One electron on the bare nuclei of C₄H₃F₃O (SMILES O=C/C=C\C(F)(F)F)

The 11 nuclei of C₄H₃F₃O are fixed by this idealized Z-matrix, in bohr and degrees:
O1
C2 O1 2.3
C3 C2 2.8 O1 121
C4 C3 2.55 C2 125 O1 180
C5 C4 2.8 C3 129 C2 5
F6 C5 2.55 C4 111 C3 −90
F7 C5 2.55 C4 113 C3 30
F8 C5 2.55 C4 111 C3 150
H9 C2 2.1 O1 122 C3 180
H10 C3 2.05 C2 114 O1 5
H11 C4 2.05 C3 118 C2 180
One nonrelativistic electron in ℝ³ has H = −½Δ − Σ Zᵢ/rᵢ in atomic units. We enclose the deepest levels of this ion, C₄H₃F₃O⁶¹⁺.

Bounds are rounded outwards (lower ones down, upper ones up). Percentages come from the printed numbers.

Near a nucleus Z, the other 10 attract by Φ + U₁ + U₂ + …, where the multipole Uₗ has the angular mean square (Mₗrˡ)²/(2l+1), so M₁ is the field. Its 1s level should be near e = −Z²/2 − Φ. Distances are shown rounded, but all sums use them unrounded.
F6: Φ = 8/9.09 + 6/6.88 + 6/6.15 + 6/4.41 + 6/2.55 + 9/4.10 + 9/4.12 + 1/5.997 + 1/7.90 + 1/5.51 ≈ 11.296, so e ≈ −51.796. The fields, 0.92 from C5, 0.54 from F7, 0.53 from F8, 0.31 from C4 and 6 more, combine to M₁ = 2.31; M₂ = 0.522 and M₃ = 0.147.
F7: Φ = 8/7.68 + 6/5.51 + 6/5.53 + 6/4.46 + 6/2.55 + 2×9/4.10 + 1/4.27 + 1/7.53 + 1/6.12 ≈ 11.840, so e ≈ −52.340. The fields, 0.92 from C5, 0.54 from F6, 0.54 from F8, 0.30 from C4 and 6 more, combine to M₁ = 2.20; M₂ = 0.489 and M₃ = 0.150.
F8: Φ = 8/10.5 + 6/8.24 + 6/6.79 + 6/4.41 + 6/2.55 + 9/4.12 + 9/4.10 + 1/7.71 + 1/8.34 + 1/4.63 ≈ 10.933, so e ≈ −51.433. The fields, 0.92 from C5, 0.54 from F7, 0.53 from F6, 0.31 from C4 and 6 more, combine to M₁ = 2.34; M₂ = 0.545 and M₃ = 0.152.

Cutting space into disjoint balls and their exterior, with Neumann conditions, lowers every level. For a nucleus alone in a ball of radius d, the slopes of hydrogen's regular s and p solutions at Zd give floors, in units of Z²: F (d = 1) has its first two levels above −0.501×81 and −0.149×81; O (d = 0.7) has no level under −0.503×64; C (d = 0.7) has no level under −0.522×36; H (d = 0.5) has no level under −3.056. In O1's ball the others attract by at most Σ Z/(distance − 0.7) ≈ 6/1.6 + 6/3.75 + 6/6.09 + 6/7.51 + 9/8.39 + 9/6.98 + 9/9.79 + 1/3.15 + 1/4.12 + 1/7.70, which rounds up to 11.2. The exterior's potential is harmonic, so it is lowest on some ball's surface. For each ball, here are that attraction, the floors under its first two levels, and the floor under the potential on its surface.
ball | others | first | second | surface
O1 | 11.2 | −43.4 | – | −22.7
C2 | 16.2 | −35.0 | – | −24.8
C3 | 16.1 | −34.9 | – | −24.7
C4 | 17.5 | −36.3 | – | −26.1
C5 | 21.8 | −40.6 | – | −30.4
F6 | 15.2 | −55.8 | −27.3 | −24.2
F7 | 16.0 | −56.6 | −28.1 | −25.0
F8 | 14.7 | −55.3 | −26.8 | −23.7
H9 (the worst H) | 15.9 | −19.0 | – | −17.9
So at most 3 levels lie under ρ = −43.4, set by O1's first level, and the ground energy is at least −56.6, against −1922 for the united atom. The balls tried give no ρ a full hartree above the 1s levels of C and O, so those aren't enclosed.

With that count, Temple's lower bound lies about σ²/(−43.4 − e) under the energy of a trial function with variance σ². A plain 1s has σ² ≈ M₁²/Z² + 9M₂²/2Z⁴ + 45M₃²/Z⁶. The factor 1 + Σ Uₗ(1/(lZ²) + r/((l+1)Z)), over l ≤ L, cancels those multipoles and gains about 9M₁²/4Z⁴ + 15M₂²/2Z⁶ + 525M₃²/8Z⁸.
F6: σ² ≈ 2.31²/81 + 0.522²/1458 + 0.147²/11810 ≈ 0.066, and with every remainder bounded it is at most 0.067, costing 0.067/8.40 = 0.0080. Polarizing gains 0.0018 + 3.8×10⁻⁶ + 3.3×10⁻⁸, and leaves σ² ≤ 0.00031, 2.8×10⁻⁵, 2.5×10⁻⁵ for L = 1, 2, 3.
F7: σ² ≈ 2.20²/81 + 0.489²/1458 + 0.150²/11810 ≈ 0.060, and with every remainder bounded it is at most 0.060, costing 0.060/8.94 = 0.0067. Polarizing gains 0.0017 + 3.4×10⁻⁶ + 3.4×10⁻⁸, and leaves σ² ≤ 0.00026, 2.4×10⁻⁵, 2.1×10⁻⁵ for L = 1, 2, 3.
F8: σ² ≈ 2.34²/81 + 0.545²/1458 + 0.152²/11810 ≈ 0.068, and with every remainder bounded it is at most 0.068, costing 0.068/8.03 = 0.0085. Polarizing gains 0.0019 + 4.2×10⁻⁶ + 3.5×10⁻⁸, and leaves σ² ≤ 0.00033, 3.0×10⁻⁵, 2.7×10⁻⁵ for L = 1, 2, 3.

Lehmann's method treats the 3 functions together: if (H−λ)(H−ρ) is negative on the span of m of them, m levels lie between λ and ρ. Terms between sites are bounded by Cauchy–Schwarz. This and Ritz's upper bounds take 0.4 s of interval arithmetic. The table has each level's enclosure without polarization, its widths before rounding as L grows, and the best enclosure.
level | near | L=0 | widths at L=1, 2, 3 | best | width/Φ
1 | F7 | [−52.3465, −52.3397] | 3×10⁻⁵, 2×10⁻⁶, 2×10⁻⁶ | [−52.341412, −52.341409] | 3×10⁻⁵%
2 | F6 | [−51.8038, −51.7958] | 4×10⁻⁵, 3×10⁻⁶, 3×10⁻⁶ | [−51.797668, −51.797664] | 4×10⁻⁵%
3 | F8 | [−51.4419, −51.4333] | 4×10⁻⁵, 3×10⁻⁶, 3×10⁻⁶ | [−51.435232, −51.435228] | 4×10⁻⁵%

The F levels spread over at least 0.906, from F7 up to F8. To more digits F8's e is in [−51.4333436, −51.4333435], so level 3 lies between 0.00188 and 0.00189 below it. The balls' −56.6 was 8.1% too low.